Vibrational levels v = 0 to 5 of ³⁴S¹⁹F⁺

The ³Σ⁻ state of ³⁴S¹⁹F⁺, not rotating and with electron spin ignored, is modelled in cm⁻¹ on the whole line by

H = −6.102 d²/dx² + V, V = 41940y² + 800y³ + 1000y⁴ − 500y⁵ + 800y⁶, y = 1 − e⁻ˣ < 1.

Here x = 2.1(r − 1.512) for a bond length r in Å, and the reduced mass 12.184 u gives the kinetic coefficient K = 6.102. V was fitted to CCSD(T)/def2-TZVPP energies from 1.33 to 1.82 Å (rms error 1 cm⁻¹ about its unrounded minimum) and made to keep a single well outside that range; the rounded numbers define H.

Enclose the eigenvalues E₀ < … < E₅. Could a single Morse curve have these 6 levels? All claims are about this model, not about experiment.

Bounds, including derived ones and any figure marked "at least", are rounded outwards (lower ones down, upper ones up). Unless stated otherwise, widths and differences come from the printed numbers.

A lower bound on E₅ from a trial function needs one on E₆ first. The Morse curve M = 42000(y + 0.0008)² − 9 lies under V, since V − M ≈ 8.973 − 67.2y − 60y² + 800y³ + 1000y⁴ − 500y⁵ + 800y⁶ is never negative for y ≤ 1 (Sturm's theorem). Its levels, 1013.3(v + ½) − 6.102(v + ½)² − 9, are lower bounds by the min–max principle: E₀ ≥ 496.1, E₁ ≥ 1497.2, E₂ ≥ 2486.1, E₃ ≥ 3462.8, E₄ ≥ 4427.2, E₅ ≥ 5379.5 and E₆ ≥ 6319.6.

As trial functions take φ_v = exp(−(82.62 − v)x − 83.06e⁻ˣ) L_v^(165.24 − 2v)(166.12e⁻ˣ), with L a Laguerre polynomial. They are the eigenfunctions of a Morse curve close to 42097(y + 0.000722)², and their mean energies ε and variances σ² are rational. Kato's inequalities, ε − σ²/(β − ε) ≤ E_v ≤ ε + σ²/(ε − α) for E_(v−1) ≤ α < ε < β ≤ E_(v+1), pass each level's best bound so far to its neighbour. Going down, the first step is 5391.9115 − 52.83/(6319.6 − 5391.9115) for E₅. Going up from E₀ ≤ 504.512, the first step is 1504.8439 + 32.35/1000.3319 for E₁.

v | ε | σ² | lower | upper
0 | 504.5115 | 15.12 | 504.496 | 504.512
1 | 1504.8439 | 32.35 | 1504.811 | 1504.877
2 | 2493.7524 | 31.43 | 2493.720 | 2493.785
3 | 3471.2348 | 25.48 | 3471.208 | 3471.261
4 | 4437.2888 | 27.96 | 4437.259 | 4437.318
5 | 5391.9115 | 52.83 | 5391.854 | 5391.967

Lehmann's method uses all functions at once: if (H − λ)(H − 6319.6) is negative on a j-dimensional space, at least j levels lie between λ and 6319.6, and as at most 6 lie below that, E_(6−j) > λ. Take exp(−(77.62 + k)x − 83.06e⁻ˣ) for k = 0, …, N − 1, which span φ₀ to φ₅ at N = 6. With Ritz values from above, the widths, in parts per million of the fundamental (1000 cm⁻¹), are as follows. The first row is the table above, and the others are taken before rounding. Only the first row's time includes optimizing the exponents.

functions | E₀ | E₁ | E₂ | E₃ | E₄ | E₅ | time
one each | 16 | 66 | 65 | 53 | 59 | 110 | 600 ms
N = 6 | <0.001 | 0.0018 | 0.22 | 4.8 | 12 | 48 | 8 ms
N = 10 | <0.001 | <0.001 | <0.001 | <0.001 | <0.001 | 0.35 | 10 ms
N = 14 | <0.001 | <0.001 | <0.001 | <0.001 | <0.001 | <0.001 | 10 ms

For v = 2 and 3, ε is provably below E_v (by up to 0.0033), so the mean alone would have been a false upper bound. The best of these enclosures for ³⁴S¹⁹F⁺, rounded outwards, are:

v | E_v | E_v − 2E_(v−1) + E_(v−2)
0 | [504.4972, 504.4973] | –
1 | [1504.8415, 1504.8416] | –
2 | [2493.7557, 2493.7558] | [−11.4303, −11.4299]
3 | [3471.2373, 3471.2374] | [−11.4328, −11.4324]
4 | [4437.2833, 4437.2834] | [−11.4358, −11.4354]
5 | [5391.8903, 5391.8904] | [−11.4392, −11.4388]

A Morse spectrum has equal second differences, so these levels are not one. Extrapolating it from the lowest three gives 10E₂ − 15E₁ + 6E₀ for v = 5. That lies in [5391.9162, 5391.9193], and is too high by at least 0.025 cm⁻¹.

Gaps and ratios use the printed bounds unless stated. Intermediate decimals and uncertified values are each rounded from full precision.